C₃¹⁷⁺ as an isosceles triangle with an apex of 150°: a two-sided bound from Temple's inequality, with the next level bounded by Sturmians

An electron moves around these fixed nuclei, with positions (x, y, z) in bohr:
  1: charge 6 at (−0.062, 0, 0)
  2: charge 6 at (0.031, 0.348, 0)
  3: charge 6 at (0.031, −0.348, 0)
E is the ground-state energy. In atomic units, without the constant repulsion between the nuclei, H = −∇²/2 + V, where V is the sum over the nuclei of −(charge)/(distance from the nucleus). Write Δ for ∇².
A variational calculation with many Gaussians gives E ≈ −52.64 (computed). It guides the search, but the proof does not rely on it. The task is to bound E from both sides, without a basis set. Proved bounds are rounded outwards at each step, and the window comes from the printed bounds.

Let E₁ be the next level among states that are even in y and z, as the lowest one is. On these states (H − E)(H − E₁) ≥ 0, as no level lies between. For a trial state with mean ⟨H⟩ < E₁ and variance σ² = ⟨H²⟩ − ⟨H⟩², that gives
  ⟨H⟩ − σ²/(E₁ − ⟨H⟩) ≤ E ≤ ⟨H⟩ (Temple's inequality).
E₁ may be replaced by a proved lower bound that is still above ⟨H⟩, but not by a variational estimate, which is too high. So first bound E₁ from below.

Let T = (k² − ∇²)/2. By the Birman–Schwinger principle, H has as many levels below −k²/2 as −kT⁻¹V has eigenvalues above k. For one nucleus of charge Z, that operator's eigenvalues are Z/n, and its eigenfunctions are the Sturmians of shell n, which are hydrogen-like orbitals that all have the exponent k. Keep the shells n ≤ N on each nucleus, and raise its other eigenvalues to Z/(N + 1). In the inner product ⟨f|T|g⟩, that gives
  −kT⁻¹V ≤ C + F,
where the number C is the sum of Z/(N + 1) over the nuclei, and F is the sum of Z(1/n − 1/(N + 1)) times the projection on each shell that is kept. F has finite rank, so its eigenvalues are those of a small matrix of the Sturmians' overlaps. These are polynomials times exponentials, such as (1 + kR) exp(−kR) for two 1s Sturmians a distance R apart. If C plus F's second largest eigenvalue on these states is at most k, then E₁ ≥ −k²/2. Each step tries one more shell on each group of nuclei, up to N = 3, and keeps the best if it gains enough. Here are the smallest such k, rounded up, as shells are added, where N is listed for the groups of nuclei {1} and {2, 3}:
  N | size of the matrix | C | k | F's two largest eigenvalues | −k²/2, rounded down
  1, 1 | 2 | 9.000 | 11.7 | 3.331, 2.677 | −68.5
  2, 1 | 4 | 8.000 | 11 | 4.194, 2.945 | −60.5
  1, 2 | 5 | 7.000 | 10.1 | 4.379, 3.040 | −51.1 (kept)
  2, 2 | 7 | 6.000 | 9.49 | 5.169, 3.486 | −45.1 (kept)
  1, 3 | 11 | 6.000 | 9.53 | 5.119, 3.523 | −45.5
  3, 2 | 11 | 5.500 | 9.3 | 5.688, 3.791 | −43.3
  2, 3 | 13 | 5.000 | 8.84 | 6.124, 3.837 | −39.1 (kept)
  3, 3 | 17 | 4.500 | 8.63 | 6.690, 4.125 | −37.3 (kept)
At k = 8.63, the condition was verified in interval arithmetic, which proves E₁ ≥ −37.3.

Terms that are alike share a coefficient, and are written as sums:
  Σ is over all the nuclei
  Σ_A is over nucleus 1
  Σ_B is over nuclei 2 and 3
  Σ_K is over the pairs (1, 2) and (1, 3), 0.36 apart
  Σ_L is over the pair (2, 3), 0.70 apart
  Σ_T is over the triple (1, 2, 3)
Inside a sum, a, b and d are the electron's distances from the first, second and third nucleus. So |∇a| = 1 and Δa = 2/a, and c = ∇a·∇b is the cosine of the angle between the directions to the two nuclei. Also r² = x² + y² + z².

Now take ψ = P, with P a combination of Slater-like functions, so that Hψ = VP − ΔP/2. The variance is the mean square of Hψ/ψ − ⟨H⟩, the deviation of the local energy. The tables of regions show where that is large, but do not steer the search. Each round scans a fixed list of functions, with exponents and constants sized from the variational calculation, skipping any that are nearly combinations of those in use. Of the candidates that do not raise ⟨H⟩ too far, it keeps the one that gives the least σ². The others shown are sampled afterwards, favouring a low σ² or ⟨H⟩ but leaving out near-ties with the one kept. These rounds are only computed, and the last state is then treated rigorously.

Using the computed E, draw an exponent at random near 0.9√(−2E), and round it. Start with equal orbitals on all the nuclei, P = Σ(exp(−9.2a)).
Then ⟨H⟩ ≈ −48.8 and σ² ≈ 560. Temple's correction is about 560/12 ≈ 47.

Round 1. The variance comes from these regions:
  region | probability | share of σ² | mean deviation there
  within 0.1 of nucleus 1 | 9% | 21% | 14
  within 0.1 of nucleus 2 or 3 | 15% | 63% | 29
  in between | 68% | 15% | −8
  over 0.3 from every nucleus | 8% | 1% | −8
Some of the candidates have these Laplacians:
  f = Σ_L((a − b) exp(−9.2a) + (b − a) exp(−9.2b)), Δf = Σ_L((2/a − 18.4(a − b)/a − 2/b + 18.4(c − 1) + 84.64(a − b)) exp(−9.2a) + (−2/a + 2/b − 18.4(b − a)/b + 18.4(c − 1) + 84.64(b − a)) exp(−9.2b)).
  f = Σ_K(exp(−4.6a − 4.6b)), Δf = Σ_K((−9.2/a − 9.2/b + 42.32(1 + c)) exp(−4.6a − 4.6b)).
  f = r² exp(−9.2√(0.1 + r²)), Δf = (6 + 84.64r⁴/(0.1 + r²) + 9.2r⁴/((0.1 + r²)√(0.1 + r²)) − 64.4r²/√(0.1 + r²)) exp(−9.2√(0.1 + r²)).
With the coefficients that minimize σ² for each of the 90 candidates, the results include:
  function | its coefficient | ⟨H⟩ | σ²
  Σ_L((a − b) exp(−9.2a) + (b − a) exp(−9.2b)) | 0.88 | −51.83 | 252
  Σ_T((a + b + d) exp(−3.1a − 3.1b − 3.1d)) | 10 | −51.71 | 44.8
  Σ_K(exp(−4.6a − 4.6b)) | 6.4 | −52.32 | 18.9
  Σ_T(exp(−3.1a − 3.1b − 3.1d)) | 13 | −52.48 | 21.4
  r² exp(−9.2√(0.1 + r²)) | 120 | −45.81 | 222
Keep Σ_K(exp(−4.6a − 4.6b)). Rounded, P = Σ(exp(−9.2a)) + 6 Σ_K(exp(−4.6a − 4.6b)).
Then ⟨H⟩ ≈ −52.3 and σ² ≈ 19. Temple's correction is about 19/15 ≈ 1.3.

Round 2. The variance comes from these regions:
  region | probability | share of σ² | mean deviation there
  within 0.1 of nucleus 1 | 9% | 15% | −5
  within 0.1 of nucleus 2 or 3 | 8% | 32% | 7
  in between | 73% | 50% | 0.1
  over 0.3 from every nucleus | 10% | 3% | −1.6
Some of the candidates have these Laplacians:
  f = Σ_L((a − b)² exp(−4.6a − 4.6b)), Δf = Σ_L((4(a − b)/a − 9.2(a − b)²/a − 4(a − b)/b − 9.2(a − b)²/b + 4(1 − c) + 42.32(1 + c)(a − b)²) exp(−4.6a − 4.6b)).
  f = Σ_K(b exp(−9.2a)), Δf = Σ_K((2/b − 18.4b/a + 84.64b − 18.4c) exp(−9.2a)).
  f = Σ_A(a exp(−9.2a)), Δf = Σ_A((2/a − 36.8 + 84.64a) exp(−9.2a)).
  f = Σ_K(exp(−4.6a − 9.2b)), Δf = Σ_K((−9.2/a − 18.4/b + 21.16(5 + 4c)) exp(−4.6a − 9.2b)).
  f = x exp(−9.2√(0.1 + r²))/(0.1 + r²), Δf = (−46x/((0.1 + r²)√(0.1 + r²)) − 10x/(0.1 + r²)² + 84.64r²x/(0.1 + r²)² + 46r²x/((0.1 + r²)²√(0.1 + r²)) + 8r²x/(0.1 + r²)³) exp(−9.2√(0.1 + r²)).
  f = Σ_B(exp(−9.2a)/(0.2 + a)), Δf = Σ_B((−18.4/(a(0.2 + a)) + 84.64/(0.2 + a) − 2/(a(0.2 + a)²) + 18.4/(0.2 + a)² + 2/(0.2 + a)³) exp(−9.2a)).
With the coefficients that minimize σ² for each of the 89 candidates, the results include:
  function | its coefficient | ⟨H⟩ | σ²
  Σ_L((a − b)² exp(−4.6a − 4.6b)) | −31 | −52.583 | 7.58
  Σ_K(b exp(−9.2a)) | 1.6 | −52.556 | 8.52
  Σ_A(a exp(−9.2a)) | no gain (meaning under about 1%)
  Σ_K(exp(−4.6a − 9.2b)) | −2.4 | −52.497 | 5.18
  x exp(−9.2√(0.1 + r²))/(0.1 + r²) | no gain
  Σ_B(exp(−9.2a)/(0.2 + a)) | −0.051 | −52.366 | 12.6
Keep Σ_K(exp(−4.6a − 9.2b)). Rounded, P = Σ(exp(−9.2a)) + 5 Σ_K(exp(−4.6a − 4.6b)) − 2.4 Σ_K(exp(−4.6a − 9.2b)).
Then ⟨H⟩ ≈ −52.50 and σ² ≈ 5.2. Temple's correction is about 5.2/15 ≈ 0.35.

Round 3. The variance comes from these regions:
  region | probability | share of σ² | mean deviation there
  within 0.1 of nucleus 1 | 10% | 12% | −2.0
  within 0.1 of nucleus 2 or 3 | 6% | 13% | 0.7
  in between | 73% | 69% | 0.2
  over 0.3 from every nucleus | 11% | 6% | 0.1
Some of the candidates have these Laplacians:
  f = Σ_K(b² exp(−9.2a)), Δf = Σ_K((6 − 18.4b²/a + 84.64b² − 36.8bc) exp(−9.2a)).
  f = Σ_K(exp(−1.84a − 7.36b)), Δf = Σ_K((−3.68/a − 14.72/b + 3.3856(17 + 8c)) exp(−1.84a − 7.36b)).
  f = Σ_B(exp(−9.2a)/(0.5 + a)), Δf = Σ_B((−18.4/(a(0.5 + a)) + 84.64/(0.5 + a) − 2/(a(0.5 + a)²) + 18.4/(0.5 + a)² + 2/(0.5 + a)³) exp(−9.2a)).
  f = y² exp(−9.2√(0.1 + r²))/(0.1 + r²), Δf = (2/(0.1 + r²) − 64.4y²/((0.1 + r²)√(0.1 + r²)) − 14y²/(0.1 + r²)² + 84.64r²y²/(0.1 + r²)² + 46r²y²/((0.1 + r²)²√(0.1 + r²)) + 8r²y²/(0.1 + r²)³) exp(−9.2√(0.1 + r²)).
  f = Σ_K(exp(−9.2b)/(0.2 + a)), Δf = Σ_K((−18.4/(b(0.2 + a)) + 84.64/(0.2 + a) − 2/(a(0.2 + a)²) + 18.4c/(0.2 + a)² + 2/(0.2 + a)³) exp(−9.2b)).
With the coefficients that minimize σ² for each of the 88 candidates, the results include:
  function | its coefficient | ⟨H⟩ | σ²
  Σ_K(b² exp(−9.2a)) | 0.75 | −52.532 | 4.76
  Σ_K(exp(−1.84a − 7.36b)) | −0.56 | −52.574 | 4.29
  Σ_B(exp(−9.2a)/(0.5 + a)) | no gain
  Σ_L((a − b)² exp(−4.6a − 4.6b)) | −15 | −52.600 | 3.68
  y² exp(−9.2√(0.1 + r²))/(0.1 + r²) | −12 | −52.603 | 2.12
  Σ_K(exp(−9.2b)/(0.2 + a)) | −0.16 | −52.538 | 4.73
Keep y² exp(−9.2√(0.1 + r²))/(0.1 + r²). Rounded, P = Σ(exp(−9.2a)) + 6 Σ_K(exp(−4.6a − 4.6b)) − 2.6 Σ_K(exp(−4.6a − 9.2b)) − 12y² exp(−9.2√(0.1 + r²))/(0.1 + r²).
Then ⟨H⟩ ≈ −52.60 and σ² ≈ 2.1. Temple's correction is about 2.1/15 ≈ 0.14.

Round 4. The variance comes from these regions:
  region | probability | share of σ² | mean deviation there
  within 0.1 of nucleus 1 | 10% | 20% | −1.0
  within 0.1 of nucleus 2 or 3 | 6% | 23% | 1.4
  in between | 73% | 53% | within ±0.05
  over 0.3 from every nucleus | 11% | 4% | 0.2
Some of the candidates have these Laplacians:
  f = Σ_A(exp(−15a)), Δf = Σ_A((225 − 30/a) exp(−15a)).
  f = Σ_L(b² exp(−9.2a) + a² exp(−9.2b)), Δf = Σ_L((6 − 18.4b²/a + 84.64b² − 36.8bc) exp(−9.2a) + (6 − 18.4a²/b + 84.64a² − 36.8ac) exp(−9.2b)).
With the coefficients that minimize σ² for each of the 87 candidates, the results include:
  function | its coefficient | ⟨H⟩ | σ²
  Σ_A(exp(−15a)) | 0.10 | −52.618 | 1.70
  Σ_K(b² exp(−9.2a)) | 1.3 | −52.626 | 1.18
  Σ_L(b² exp(−9.2a) + a² exp(−9.2b)) | −0.37 | −52.632 | 0.982
  Σ_L((a − b)² exp(−4.6a − 4.6b)) | −7.4 | −52.619 | 1.90
Keep Σ_L(b² exp(−9.2a) + a² exp(−9.2b)). Rounded, P = Σ(exp(−9.2a)) + 5.2 Σ_K(exp(−4.6a − 4.6b)) − 2.2 Σ_K(exp(−4.6a − 9.2b)) − 10y² exp(−9.2√(0.1 + r²))/(0.1 + r²) − 0.37 Σ_L(b² exp(−9.2a) + a² exp(−9.2b)).
Then ⟨H⟩ ≈ −52.631 and σ² ≈ 1.0. Temple's correction is about 1.0/15 ≈ 0.067.

Round 5. The variance comes from these regions:
  region | probability | share of σ² | mean deviation there
  within 0.1 of nucleus 1 | 11% | 22% | within ±0.05
  within 0.1 of nucleus 2 or 3 | 5% | 12% | 0.6
  in between | 73% | 62% | within ±0.05
  over 0.3 from every nucleus | 11% | 4% | −0.1
Some of the candidates have these Laplacians:
  f = Σ_L(ab exp(−7.5a − 7.5b)), Δf = Σ_L((2a/b + 2b/a − 15a(2 + c) − 15b(2 + c) + 2c + 112.5ab(1 + c)) exp(−7.5a − 7.5b)).
  f = Σ_A(exp(−9.2a)), Δf = Σ_A((84.64 − 18.4/a) exp(−9.2a)).
  f = Σ_K(exp(−9.2b)/(0.5 + a)), Δf = Σ_K((−18.4/(b(0.5 + a)) + 84.64/(0.5 + a) − 2/(a(0.5 + a)²) + 18.4c/(0.5 + a)² + 2/(0.5 + a)³) exp(−9.2b)).
  f = Σ_K(exp(−7.5a − 7.5b)), Δf = Σ_K((−15/a − 15/b + 112.5(1 + c)) exp(−7.5a − 7.5b)).
With the coefficients that minimize σ² for each of the 86 candidates, the results include:
  function | its coefficient | ⟨H⟩ | σ²
  Σ_L(ab exp(−7.5a − 7.5b)) | 53 | −52.6315 | 0.932
  Σ_A(exp(−9.2a)) | −0.14 | −52.6318 | 0.903
  Σ_K(exp(−9.2b)/(0.5 + a)) | 0.15 | −52.6318 | 0.902
  Σ_K(exp(−7.5a − 7.5b)) | −0.95 | −52.6326 | 0.673
  Σ_A(a exp(−9.2a)) | 1.0 | −52.6353 | 0.520
  Σ_K(exp(−1.84a − 7.36b)) | no gain
Keep Σ_A(a exp(−9.2a)). Rounded, P = Σ(exp(−9.2a)) + 3.7 Σ_K(exp(−4.6a − 4.6b)) − 1.9 Σ_K(exp(−4.6a − 9.2b)) − 6y² exp(−9.2√(0.1 + r²))/(0.1 + r²) − 0.56 Σ_L(b² exp(−9.2a) + a² exp(−9.2b)) + Σ_A(a exp(−9.2a)).
Then ⟨H⟩ ≈ −52.636 and σ² ≈ 0.53. Temple's correction is about 0.53/15 ≈ 0.035.
One more round still finds a gain, but only five rounds were planned, so stop here.

For the last state kept, integration with interval arithmetic on boxes, with separate bounds at the nuclei and far away, gives −52.6385 ≤ ⟨H⟩ ≤ −52.6326 and σ² ≤ 0.534. Temple's correction is at most 0.534/15.3 ≤ 0.0350, which proves −52.6735 ≤ E ≤ −52.6326, a window of 0.041.